Two biased qubits with XX coupling, and one mode with transverse coupling

With Pauli matrices X, Y, Z and an untruncated oscillator a, in units of a's quantum,
H = 0.5(X₁ + X₂) + 0.25(Z₁ + Z₂) + 0.5X₁X₂ + a†a + 0.6X₁(a + a†).
Bound the ground energy E from below, by sums of squares and by constraints on the ground state's moments.

Bounds are rounded outwards (lower ones down, upper ones up). Gaps and percentages come from the printed numbers, unless stated otherwise.

H is real. A Ritz state with up to 8 quanta gives E ≤ −1.17107686, which is S ≈ 0.290 below the uncoupled level at −0.881. Dropping the square A†A with A = 0.6X₁ + a leaves −0.36 + 0.5(X₁ + X₂) + 0.25(Z₁ + Z₂) + 0.5X₁X₂, so E ≥ −1.2408, a gap of 0.24 S.

Any other squares A†A may be dropped too, if what remains acts on the qubits alone. Letting A combine a, a† and qubit operators of the same symmetry gives −1.1833, closing 82% of that gap. Further terms in A, the best pair first, with the runners-up in brackets:
Z₁a and Z₁a†: −1.1763, 93% closed (in their place, the pair with Z₁Z₂a would reach about −1.1766 and that with Z₁X₂a −1.1773).
X₁Z₂a and X₁Z₂a†: −1.1722, 98% closed (in their place, the pair with iY₁Z₂a would reach about −1.1722 and that with X₁a −1.1734).

Pruned and rounded, such a certificate is H = R + Σ Qᵢⱼvᵢ†vⱼ, with Q positive semidefinite and given by its lower triangle:
v = (X₁, iY₁, Z₁Z₂, a, a†),
Q = [0.393; −0.125, 0.127; 0.044, −0.083, 0.062; 0.559, −0.054, −0.038, 0.975; 0.041, −0.054, 0.038, 0, 0.025].
Expanding reproduces H's terms with oscillators, here up to adjoints:
X₁a: 0.559 + 0.041 = 0.6
a†a: 0.975 + 0.025 = 1
iY₁a: 0.054 − 0.054 = 0
Z₁Z₂a: −0.038 + 0.038 = 0
What remains is R = −0.607 + 0.5(X₁ + X₂) + 0.25Z₂ + 0.5X₁X₂ + 0.166X₁Z₂, whose lowest eigenvalue gives E ≥ −1.191. This short version closes 71% of the first gap.

Allowing every A that is linear in the oscillator is the same as minimizing ⟨H⟩ over moments of degree 2 with all ⟨A†A⟩ ≥ 0, and gives −1.1721. An eigenstate also has ⟨[H, O]⟩ = 0, which that optimum violates. Of the most violated cases, these four gain most, with shares from unrounded bounds:
[H, iX₁Y₂a†a] = 0.6i(Y₂a − Y₂a†) − Z₂a†a + 0.5(X₁X₂a†a − Y₁Y₂a†a) − X₁Z₂a†a has the mean 0.014. Imposed alone, it closes 21% of what is left.
[H, iX₁Y₂a²] = −1.2iY₂a − Z₂a² + 0.5(X₁X₂a² − Y₁Y₂a²) − 2iX₁Y₂a² − X₁Z₂a² has the mean 0.020. Imposed alone, it closes 13% of what is left.
[H, X₁X₂a] = −0.6X₂ − X₁X₂a + 0.5i(X₁Y₂a + Y₁X₂a) has the mean −0.0099. Imposed alone, it closes 11% of what is left.
[H, iY₂a] = −0.6iX₁Y₂ + 0.5X₂a − iY₂a − Z₂a − X₁Z₂a has the mean −0.011. Imposed alone, it closes 8.1% of what is left.
A ground state has ⟨O†[H, O]⟩ ≥ 0 as well, since O cannot lower its energy. One case limits the fourth moment:
O = a²: ⟨1.2X₁a†²a + 2a†²a²⟩ ≤ 0.

In the table O runs over the products whose commutator fits the degree, and ⟨Oᵢ†[H, Oⱼ]⟩ is a positive matrix.
constraints | moments | lower bound | gap/S | time
degree 2: squares | 51 | −1.1721 | 0.0035 | 10 ms
and [H, O] | 51 | −1.17132 | 8.4e-4 | 10 ms
and O†[H, O] | 51 | −1.17107700 | 4.8e-7 | 50 ms
degree 4: squares alone | 125 | −1.1721 | 0.0035 | 40 ms
and O†[H, O] for O = a² | 125 | −1.1710867 | 3.4e-5 | 30 ms
and [H, O] | 125 | −1.1710796 | 9.4e-6 | 40 ms
and O†[H, O] | 125 | −1.17107689* | 1.0e-7 | 0.2 s
*Proved, but the solver was too inaccurate to tell whether these constraints give more.
Squares of degree 4 alone gain nothing, as their quartic terms cannot cancel. The solver's residuals are bounded with the ground state's ‖aᵏψ‖ ≤ 0.6ᵏ, which follows from taking those powers for O. Maximizing ⟨H⟩ under the last row's constraints gives E ≤ −1.1710768 with no trial state.

With ⟨H⟩ held below the Ritz bound, the sixth row encloses these moments of the equal mixture of ground states:
moment | first row's optimum (uncertified) | proved
⟨X₁⟩ | −0.703 | [−0.7133, −0.7131]
⟨Z₁⟩ | −0.459 | [−0.4552, −0.4551]
⟨X₂⟩ | −0.244 | [−0.2364, −0.2363]
⟨Z₂⟩ | −0.905 | [−0.9084, −0.9082]
⟨X₁X₂⟩ | −0.026 | [−0.0232, −0.0230]
⟨X₁a⟩ | −0.525 | [−0.5208, −0.5207]
⟨a²⟩ | 0.315 | [0.3124, 0.3125]
⟨a†a⟩ | 0.285 | [0.2810, 0.2811]